Strictly correlated electrons in Cs³⁺ 1s² (2s,2p)⁸ (3s,3p)⁸ 3d¹⁰ (4s,4p)⁸ 4d¹⁰ (5s,5p)⁶

In the continuum and atomic units, Cs³⁺ is given a spherical model density ρ by Slater's rules, with ζ rounded to two decimals. Each shell's radial distribution is ∝ r²ⁿ exp(−2ζr): 1s² has n = 1, ζ = 55 − 0.3 = 54.7; (2s,2p)⁸ has n = 2, ζ = (55 − 7·0.35 − 2·0.85)/2 → 25.43; (3s,3p)⁸ has n = 3, ζ = (55 − 7·0.35 − 8·0.85 − 2)/3 → 14.58; 3d¹⁰ has n = 3, ζ = (55 − 9·0.35 − 18)/3 → 11.28; (4s,4p)⁸ has n = 3.7, ζ = (55 − 7·0.35 − 18·0.85 − 10)/3.7 → 7.36; 4d¹⁰ has n = 3.7, ζ = (55 − 9·0.35 − 36)/3.7 → 4.28; (5s,5p)⁶ has n = 4, ζ = (55 − 5·0.35 − 18·0.85 − 28)/4 → 2.49. Pairs at distance d repel with w = 1/d. V is the least mean repulsion of any plan, a joint distribution of the 52 positions with density ρ.

Bounds on V and on integrals are rounded outwards (lower ones down, upper ones up), and percentages come from the printed numbers unless stated otherwise. The tangent's constant term is rounded down, and Lieb and Oxford's integral is replaced by an upper bound.

Per electron, the shells have
shell | ⟨1/r⟩ | ⟨r⟩ | ⟨r²⟩ | mean 1/d with itself and later shells
1s | 54.7 | 0.0274 | 0.00100 | 34.19, 12.41, 4.859, 3.760, 1.989, 1.157, 0.6225
2sp | 12.7 | 0.0983 | 0.0116 | 9.238, 4.727, 3.716, 1.988, 1.157, 0.6225
3sp | 4.86 | 0.240 | 0.0659 | 3.764, 3.244, 1.954, 1.155, 0.6225
3d | 3.76 | 0.310 | 0.110 | 2.912, 1.902, 1.150, 0.6224
4sp | 1.99 | 0.571 | 0.364 | 1.584, 1.098, 0.6201
4d | 1.16 | 0.981 | 1.08 | 0.9209, 0.5996
5sp | 0.623 | 1.81 | 3.63 | 0.5003
The Hartree energy is U = ½∬ρρ/d ≈ 2·34.19 + 16·12.41 + 16·4.859 + 20·3.760 + 16·1.989 + 20·1.157 + 12·0.6225 + 32·9.238 + 64·4.727 + 80·3.716 + 64·1.988 + 80·1.157 + 48·0.6225 + 32·3.764 + 80·3.244 + 64·1.954 + 80·1.155 + 48·0.6225 + 50·2.912 + 80·1.902 + 100·1.150 + 60·0.6224 + 32·1.584 + 80·1.098 + 48·0.6201 + 50·0.9209 + 60·0.5996 + 18·0.5003 ≈ 2964. The unrounded terms give 2964.126, which is used below.

For a closed-form bound, project each position stereographically to a unit vector X in four dimensions, with r = 0.2 on the equator. Then 1/d = cc′/|X − X′| for c² = 0.4/(0.04 + r²). By its tangent in |X − X′|² near 1.45², 1/|X − X′| is at least 0.7064 + 0.328 X·X′. The pair sums are squares of Σc and ΣcX less self-terms, and a mean square is at least the squared mean. With ∫ρc ≥ 81.89, ∫ρc² ≤ 171.7 and |∫ρcX| ≥ 0.89, this gives V ≥ ½[0.7064(81.89² − 171.7) + 0.328(0.89² − 171.7)] ≥ 2279.

Lieb and Oxford's inequality gives V ≥ U − 1.68∫ρ^(4/3) ≥ U − 1.68·235.9 ≥ 2567.

Upper bounds. The mean number N(r) within r is 1, 2, … at r = 0.0234, 0.0389, 0.0536, 0.0664, 0.0781, 0.0895, 0.101, 0.113, 0.126, 0.139, 0.152, 0.166, 0.180, 0.193, 0.207, 0.220, 0.233, 0.246, 0.260, 0.274, 0.288, 0.303, 0.319, 0.336, 0.354, 0.373, 0.394, 0.418, 0.443, 0.471, 0.502, 0.535, 0.570, 0.608, 0.648, 0.690, 0.735, 0.782, 0.833, 0.888, 0.946, 1.01, 1.08, 1.16, 1.25, 1.35, 1.47, 1.61, 1.79, 2.03, 2.38. Cut ρ into 5200 thin shells of equal weight, deal them into 100 equally likely configurations, optimize each one's angles and rotate it at random. Placing electrons at N(r) = t, 1 + t, 2 + t, … for 0 < t < 1 gives V ≤ 2636.46, the zigzag t, 2 − t, 2 + t, 4 − t, 4 + t, … gives 2633.76, and annealing the deal gives 2633.02 (96 s).

Lower bounds. Suppose w ≥ g = u(r) + u(r′) + Σ_{l≤L} K_l(r, r′) P_l(cos θ) at all radii and mutual angles θ, where each kernel K_l is positive semidefinite. Summed over all pairs and self-pairs, its term is a sum of squared multipole moments, which average at least those of ρ (zero for l > 0). So V ≥ 51∫ρu + ½∬ρρK₀ − ½Σ∫ρK_l(r, r). A semidefinite program finds g in 22 radial splines, and interval arithmetic checks it everywhere, lowering it slightly where needed. Gaps to the best plan are relative to U − V ≈ 331:
L | unknowns | V ≥ | gap | time | g at r = r′ = 0.37
0 | 253 | 1997.86 | 192% | 10 s | 1.35
1 | 506 | 2485.93 | 44% | 19 s | 1.91 + 0.90 cos θ
2 | 759 | 2578.25 | 17% | 23 s | 2.09 + 1.14 cos θ + 0.41 P₂
3 | 1012 | 2617.53 | 4.7% | 30 s | 2.21 + 1.37 cos θ + 0.68 P₂ + 0.26 P₃
4 | 1265 | 2627.45 | 1.7% | 39 s | 2.27 + 1.48 cos θ + 0.83 P₂ + 0.39 P₃ + 0.12 P₄
6 | 1771 | 2630.62 | 0.73% | 50 s | 2.32 + 1.59 cos θ + 0.98 P₂ + 0.53 P₃ + 0.24 P₄ + 0.08 P₅ + 0.02 P₆
8 | 2277 | 2630.69 | 0.70% | 64 s | 2.31 + 1.58 cos θ + 0.98 P₂ + 0.52 P₃ + 0.23 P₄ + 0.08 P₅ + 0.01 P₆
Terms of g under 0.005 in size are left out.

So 2630.69 ≤ V ≤ 2633.02, and rounding outwards, −333.44 ≤ V − U ≤ −331.10. What follows is uncertified. In the best plan, multipole fluctuations account for 3% of the unrounded gap (l = 2), 3% (l = 3), 3% (l = 4), 3% (l = 5) and 3% (l = 6). The rest is any other l, w − g on the plan's pairs, and discretization. The point-charge-plus-continuum model of V − U, −1.451∫ρ^(4/3) + 0.005317∫|∇ρ|²/ρ^(4/3) ≈ −341.73 + 9.96 = −331.77, lies inside that bracket.

The bound's derivative approximates the Kantorovich potential v = δV/δρ; a trap −v would balance the repulsion. The last three columns are averages over the best plan, for an electron at r and for the count within r:
r | N(r) | ρ | v − v(3.1) | r² × outward force | distance to nearest neighbour | count's variance
0.01 | 0.20 | 35435 | 232 | 0.05 | 0.045 | 0.2
0.017 | 0.59 | 17323 | 227 | 0.20 | 0.043 | 0.2
0.092 | 6.22 | 821 | 170 | 5.10 | 0.082 | 0.8
0.16 | 11.54 | 225 | 137 | 10.22 | 0.13 | 0.4
0.24 | 17.51 | 104 | 110 | 15.92 | 0.17 | 0.8
0.32 | 23.08 | 48 | 91.4 | 20.82 | 0.22 | 1.6
0.44 | 28.88 | 16 | 71.3 | 26.42 | 0.29 | 2.6
0.63 | 34.57 | 5.0 | 51.3 | 32.47 | 0.41 | 1.1
0.89 | 40.04 | 1.8 | 35.1 | 37.85 | 0.59 | 0.8
1.3 | 45.55 | 0.46 | 20.8 | 43.06 | 0.88 | 0.7
2.6 | 51.38 | 0.017 | 3.05 | 49.02 | 1.8 | 0.3
3.1 | 51.82 | 0.0039 | 0 | 49.67 | 2.2 | 0.1

How closely the rounded series for g follow w at r = r′ = 0.37 (rounded and not yet lowered, they can slightly exceed it):
θ | w | L = 1 | L = 2 | L = 4 | L = 8
15° | 10.35 | 2.78 | 3.56 | 4.84 | 5.34
30° | 5.22 | 2.69 | 3.33 | 4.20 | 4.44
45° | 3.53 | 2.55 | 3.00 | 3.41 | 3.46
60° | 2.70 | 2.36 | 2.61 | 2.70 | 2.69
75° | 2.22 | 2.14 | 2.22 | 2.20 | 2.21
90° | 1.91 | 1.91 | 1.89 | 1.90 | 1.90
105° | 1.70 | 1.68 | 1.63 | 1.71 | 1.69
120° | 1.56 | 1.46 | 1.47 | 1.56 | 1.55
150° | 1.40 | 1.13 | 1.36 | 1.38 | 1.40
180° | 1.35 | 1.01 | 1.36 | 1.35 | 1.35

Each program's dual is a relaxed pair distribution. In any plan 52 + 2⟨Σ_{i<j} P_l(cos θ)⟩ is a mean square, but these distributions need to keep it nonnegative only for l ≤ L:
l | L = 1 | L = 2 | L = 4 | L = 8 | plan
1 | 0.2 | 0.2 | 0.2 | 0.3 | 0.3
2 | −1243 | 1.7 | 1.5 | 1.2 | 1.6
3 | 125 | −1259 | 1.9 | 2.2 | 2.7
4 | 1008 | 796 | 5 | 15 | 13
5 | −37 | 30 | −531 | 25 | 20
6 | −715 | 890 | 483 | 71 | 71